23 free fermions in a polyomino of 13 squares

· · · · A B
C · · D E F
G H I J K ·
L M · · · ·

A to M are unit squares. Spinless fermions fill the lowest 23 levels λₙ of the continuum −∇² in their union, which has hard walls. Bound each level and the total energy. Do these levels obey Pólya's conjecture?

Bounds are rounded outwards (lower ones down, upper ones up), and the levels' ratios to Pólya's bound are rounded down. Gaps and percentages come from the printed bounds.

With area 13, the Li–Yau bound on the sum is 2π×23²/13 ≥ 255.6. Cutting the region into rectangles, and freeing each side that isn't entirely wall, lowers every level. A rectangle's levels are π² times the sum of (half-waves/length)² along x and y:

piece | size | hard on | levels/π²
ABEF | 2×2 | right, top | (1/4)² + (1/4)² = 1/8; (1/4)² + (3/4)² = 5/8; (3/4)² + (1/4)² = 5/8; (3/4)² + (3/4)² = 9/8; (1/4)² + (5/4)² = 13/8; (5/4)² + (1/4)² = 13/8; (3/4)² + (5/4)² = 17/8; (5/4)² + (3/4)² = 17/8; too high: (1/4)² + (7/4)² = 25/8
C | 1×1 | left, right, top | 1 + (1/2)² = 5/4; too high: 1 + (3/2)² = 13/4
D | 1×1 | left, top | (1/2)² + (1/2)² = 1/2; too high: (1/2)² + (3/2)² = 5/2
GHLM | 2×2 | left, bottom | (1/4)² + (1/4)² = 1/8; (1/4)² + (3/4)² = 5/8; (3/4)² + (1/4)² = 5/8; (3/4)² + (3/4)² = 9/8; (1/4)² + (5/4)² = 13/8; (5/4)² + (1/4)² = 13/8; (3/4)² + (5/4)² = 17/8; (5/4)² + (3/4)² = 17/8; too high: (1/4)² + (7/4)² = 25/8
I | 1×1 | bottom, top | 0 + 1 = 1; 1 + 1 = 2; too high: 0 + 2² = 4
JK | 2×1 | right, bottom | (1/4)² + (1/2)² = 5/16; (3/4)² + (1/2)² = 13/16; (5/4)² + (1/2)² = 29/16; too high: (1/4)² + (3/2)² = 37/16

Hard partitions raise every level:

piece | size | levels/π²
ABEF, GHLM | 2×2 | (1/2)² + (1/2)² = 1/2; (1/2)² + 1 = 5/4; 1 + (1/2)² = 5/4; 1 + 1 = 2; (1/2)² + (3/2)² = 5/2; (3/2)² + (1/2)² = 5/2; 1 + (3/2)² = 13/4; (3/2)² + 1 = 13/4; too high: (1/2)² + 2² = 17/4
C, D | 1×1 | 1 + 1 = 2; too high: 1 + 2² = 5
IJK | 3×1 | (1/3)² + 1 = 10/9; (2/3)² + 1 = 13/9; 1 + 1 = 2; (4/3)² + 1 = 25/9; (5/3)² + 1 = 34/9; too high: (1/3)² + 2² = 37/9

Crouzeix–Raviart levels μₙ on triangles of diameter at most h give 1/λₙ ≤ 1/μₙ + (0.1893h)² (Liu). This proves λ₂₅ ≥ 33.6, which lets the Lehmann–Goerisch method turn 24 piecewise polynomial Ritz functions into lower bounds. Level by level, there are four lower bounds and two upper ones:

n | ≥ cut | ≥ enclosing 6×4 box | ≥ Liu | ≥ Lehmann | ≤ Ritz | ≤ partitioned
1 | 1.23 | 0.89 | 3.62 | 3.64817 | 3.64819 | 4.94
2 | 1.23 | 1.71 | 4.46 | 4.48930 | 4.48931 | 4.94
3 | 3.08 | 2.74 | 5.54 | 5.56513 | 5.56515 | 10.97
4 | 4.93 | 3.08 | 9.38 | 9.46084 | 9.46088 | 12.34
5 | 6.16 | 3.56 | 10.10 | 10.18470 | 10.18473 | 12.34
6 | 6.16 | 4.93 | 10.49 | 10.57062 | 10.57065 | 12.34
7 | 6.16 | 5.00 | 11.38 | 11.47729 | 11.47733 | 12.34
8 | 6.16 | 5.82 | 12.44 | 12.52046 | 12.52048 | 14.26
9 | 8.01 | 6.64 | 12.98 | 13.05925 | 13.05926 | 19.74
10 | 9.86 | 6.85 | 14.73 | 14.82376 | 14.82378 | 19.74
11 | 11.10 | 7.47 | 15.28 | 15.37371 | 15.37373 | 19.74
12 | 11.10 | 8.01 | 17.84 | 17.97375 | 17.97378 | 19.74
13 | 12.33 | 9.32 | 19.60 | 19.73920 | 19.73921 | 19.74
14 | 16.03 | 9.93 | 20.83 | 21.08923 | 21.08935 | 24.68
15 | 16.03 | 10.14 | 21.55 | 21.80438 | 21.80449 | 24.68
16 | 16.03 | 10.48 | 22.37 | 22.57932 | 22.57936 | 24.68
17 | 16.03 | 10.96 | 23.11 | 23.38981 | 23.38996 | 24.68
18 | 17.88 | 12.33 | 23.73 | 24.01383 | 24.01396 | 27.42
19 | 19.73 | 12.33 | 25.54 | 25.85368 | 25.85391 | 32.08
20 | 20.97 | 12.40 | 26.62 | 26.94677 | 26.94706 | 32.08
21 | 20.97 | 14.05 | 28.45 | 28.77055 | 28.77132 | 32.08
22 | 20.97 | 14.25 | 28.77 | 29.09935 | 29.10029 | 32.08
23 | 20.97 | 15.42 | 30.15 | 30.52539 | 30.52736 | 37.29

Below, bracketing sums the cut and partitioned columns, and the finer Liu row and the last row sum theirs. The other rows are separate runs. Rows with a polynomial degree use Lehmann–Goerisch and Ritz, on meshes that are plain or graded towards the re-entrant corners. Liu's totals are compared with the last upper bound.

method | size | total ≥ | total ≤ | gap/upper | time
bracketing | 6 and 5 pieces | 273 | 475 | 43% | –
Liu, h = 0.35 | 580 edges | 352.4 | – | 13% | 0.1 s
Liu, h = 0.088 | 9808 edges | 398.9 | – | 1.0% | 1.5 s
degree 2 | 165 functions | no bound, as Ritz value 24 is 35.38 | 422.6 | – | 10 ms
degree 3 | 403 functions | 394 | 405 | 2.7% | 70 ms
degree 3, graded | 913 functions | 398.8 | 403.6 | 1.2% | 0.1 s
degree 5, graded | 4091 functions | 402.9584 | 402.9636 | 0.0013% | 0.6 s

Pólya's λₙ ≥ 4πn/13 holds for all 23: in order, the levels are at least 3.77, 2.32, 1.91, 2.44, 2.10, 1.82, 1.69, 1.61, 1.50, 1.53, 1.44, 1.54, 1.57, 1.55, 1.50, 1.45, 1.42, 1.38, 1.40, 1.39, 1.41, 1.36, 1.37 times as high. Summed, it would give 266.7, or 66% of the last upper bound.